Order of two Bloch levels at A in a tetragonal lattice with space group P4/mmm

A particle in the infinite continuum has H = −∇² + V, with

V = −0.6 C₁ − 0.8 C₂
C₁ = cos x + cos y
C₂ = cos x cos z + cos y cos z

The coordinates are the phases bᵢ·r of the cell's reciprocal basis, so ∇² = ∂x² + ∂y² + 1.5∂z², with energies in units of ħ²b₁²/2m. Reciprocal vectors G = (h, j, l) have integer entries, and |G|² = h² + j² + 1.5l².

At Bloch vector k = (1/2, 1/2, 1/2), sector A is even under (x, y, z) → (−x, y, z) and (−y, −x, z), and odd under (x, y, −z). Sector B is even under (−y, −x, z), and odd under (−x, y, z) and (x, y, −z). Bound their lowest levels, E_A and E_B, and Δ = E_B − E_A.

Bounds are rounded outwards (lower ones down, upper ones up). Percentages and bounds on Δ come from the printed numbers.

Term by term, V ≥ v = −(0.6×2 + 0.8×2) = −2.8.

Sector A has symmetrized waves of kinetic energy 0.875, 2.875, 3.875, …, of which six are needed.

function | kinetic energy t | mean square
f₁ = cos(x/2) cos(y/2) sin(z/2) | 0.875 | 1/8
f₂ = cos(3x/2) cos(y/2) sin(z/2) + cos(x/2) cos(3y/2) sin(z/2) | 2.875 | 1/4
f₃ = cos(x/2) cos(y/2) sin(3z/2) | 3.875 | 1/8
f₄ = cos(3x/2) cos(y/2) sin(3z/2) + cos(x/2) cos(3y/2) sin(3z/2) | 5.875 | 1/4
f₅ = cos(x/2) cos(y/2) sin(5z/2) | 9.875 | 1/8
f₆ = cos(3x/2) cos(y/2) sin(5z/2) + cos(x/2) cos(3y/2) sin(5z/2) | 11.875 | 1/4

C₁f₁ = f₁ + (1/2) f₂
C₂f₁ = −(1/2) f₁ − (1/4) f₂ + (1/2) f₃ + (1/4) f₄
Vf₁ = −0.2 f₁ − 0.1 f₂ − 0.4 f₃ − 0.2 f₄
C₁f₃ = f₃ + (1/2) f₄
C₂f₃ = (1/2) f₁ + (1/4) f₂ + (1/2) f₅ + (1/4) f₆
Vf₃ = −0.4 f₁ − 0.2 f₂ − 0.6 f₃ − 0.3 f₄ − 0.4 f₅ − 0.2 f₆

So f₁ has energy θ = 0.875 − 0.2 = 0.675, and squared couplings (after normalization) w₂ = 0.1²×2 = 0.02, w₃ = 0.4² = 0.16 and w₄ = 0.2²×2 = 0.08. Orthogonal to f₁ and f₃, H ≥ t + v ≥ 2.875 − 2.8 = 0.075. So E = −0.005 is a lower bound if the Schur complement of H − E on f₁ and f₃ is nonnegative. Each other function lowers that by at most the product of its couplings over t + v − E, which leaves 1/8 × [[a, b], [b, c]], with
a = 0.68 − 0.02/0.08 − 0.08/3.08 ≥ 0.404
c = 3.28 − 0.08/0.08 − 0.18/3.08 − 0.16/7.08 − 0.08/9.08 ≥ 2.1901
|b| = |−0.4 − 0.04/0.08 − 0.12/3.08| ≤ 0.939
As a > 0 and ac ≥ b², E_A ≥ −0.005. From above, f₁ + u f₃ has energy (0.675 − 0.8 u + 3.275 u²)/(1 + u²), and u = 0.15 gives E_A ≤ 0.615.

Sector B starts at t = 0.875, 2.875, 3.875, …, of which six are needed.

function | t | mean square
g₁ = sin(x/2) sin(y/2) sin(z/2) | 0.875 | 1/8
g₂ = sin(3x/2) sin(y/2) sin(z/2) + sin(x/2) sin(3y/2) sin(z/2) | 2.875 | 1/4
g₃ = sin(x/2) sin(y/2) sin(3z/2) | 3.875 | 1/8
g₄ = sin(3x/2) sin(y/2) sin(3z/2) + sin(x/2) sin(3y/2) sin(3z/2) | 5.875 | 1/4
g₅ = sin(x/2) sin(y/2) sin(5z/2) | 9.875 | 1/8
g₆ = sin(3x/2) sin(y/2) sin(5z/2) + sin(x/2) sin(3y/2) sin(5z/2) | 11.875 | 1/4

C₁g₁ = −g₁ + (1/2) g₂
C₂g₁ = (1/2) g₁ − (1/4) g₂ − (1/2) g₃ + (1/4) g₄
Vg₁ = 0.2 g₁ − 0.1 g₂ + 0.4 g₃ − 0.2 g₄
C₁g₃ = −g₃ + (1/2) g₄
C₂g₃ = −(1/2) g₁ + (1/4) g₂ − (1/2) g₅ + (1/4) g₆
Vg₃ = 0.4 g₁ − 0.2 g₂ + 0.6 g₃ − 0.3 g₄ + 0.4 g₅ − 0.2 g₆

Here θ = 0.875 + 0.2 = 1.075, and w₂ = 0.1²×2 = 0.02, w₃ = 0.4² = 0.16 and w₄ = 0.2²×2 = 0.08. Keeping g₁ and g₃, with E = 0.04 below 2.875 − 2.8:
a = 1.035 − 0.02/0.035 − 0.08/3.035 ≥ 0.437
c = 4.435 − 0.08/0.035 − 0.18/3.035 − 0.16/7.035 − 0.08/9.035 ≥ 2.058
|b| = |0.4 − 0.04/0.035 − 0.12/3.035| ≤ 0.783
As a > 0 and ac ≥ b², E_B ≥ 0.04. From above, g₁ + u g₃ has energy (1.075 + 0.8 u + 4.475 u²)/(1 + u²), and u = −0.12 gives E_B ≤ 1.03.

So far −0.575 ≤ Δ ≤ 1.035, which leaves the order open. Now let P project on a sector's n functions of least kinetic energy, listed above or not. Ritz's upper bound ignores the rest. Schur's lower bound keeps the couplings to them, but lowers V to −2.8 among them. Aronszajn's lowers W = V + 2.8 ≥ 0 to WP(PWP)⁻¹PW, and also bounds the second level, which Temple's inequality needs.

sector | n | Ritz (upper) | Schur | Aronszajn | Temple | (upper − best lower)/splitting | time
A | 1 | 0.68 | 0.03 | 0.04 | no bound | 145% | 5 ms
A | 3 | 0.600 | 0.544 | 0.548 | 0.504 | 12% | 4 ms
A | 7 | 0.5722 | 0.5701 | 0.5702 | 0.5651 | 0.45% | 4 ms
A | 16 | 0.570592 | 0.570558 | 0.570559 | 0.570384 | 0.0075% | 5 ms
A | 37 | 0.57056329 | 0.57056327 | 0.57056327 | 0.57056318 | 4.5×10⁻⁶% | 7 ms
B | 1 | 1.08 | 0.05 | 0.06 | no bound | 231% | 5 ms
B | 3 | 1.023 | 0.997 | 0.998 | 0.971 | 5.7% | 5 ms
B | 7 | 1.01250 | 1.01170 | 1.01171 | 1.00973 | 0.18% | 4 ms
B | 16 | 1.0119974 | 1.0119909 | 1.0119909 | 1.0119531 | 0.0015% | 5 ms

Hence 0.44142761 ≤ Δ ≤ 0.44143413, and A is lower. Among all the levels at this k (uncertified), E_A is band 2 and E_B is band 7.

First-order perturbation theory gives Δ = 0.4. Second order gives 0.675 − 0.02/2 − 0.16/3 − 0.08/5 ≈ 0.5957 for A, which is provably too high, by about 5.7% of |Δ|. For B it gives 1.075 − 0.02/2 − 0.16/3 − 0.08/5 ≈ 0.9957, which is provably too low, by about 3.7% of |Δ|.

Against E_B ≈ 1.011992 (from a more precise calculation), at n = 7 the Ritz value, 1.012495, is 0.000503 too high and the Schur bound, 1.011705, is 0.000287 too low. The omitted part of the state has mean kinetic energy 10 and mean potential 0.8 (uncertified), where the bound assumes −2.8. Giving every omitted function the least of their kinetic energies, 8.875, makes the Schur bound 1.011454, which multiplies its error by 1.9.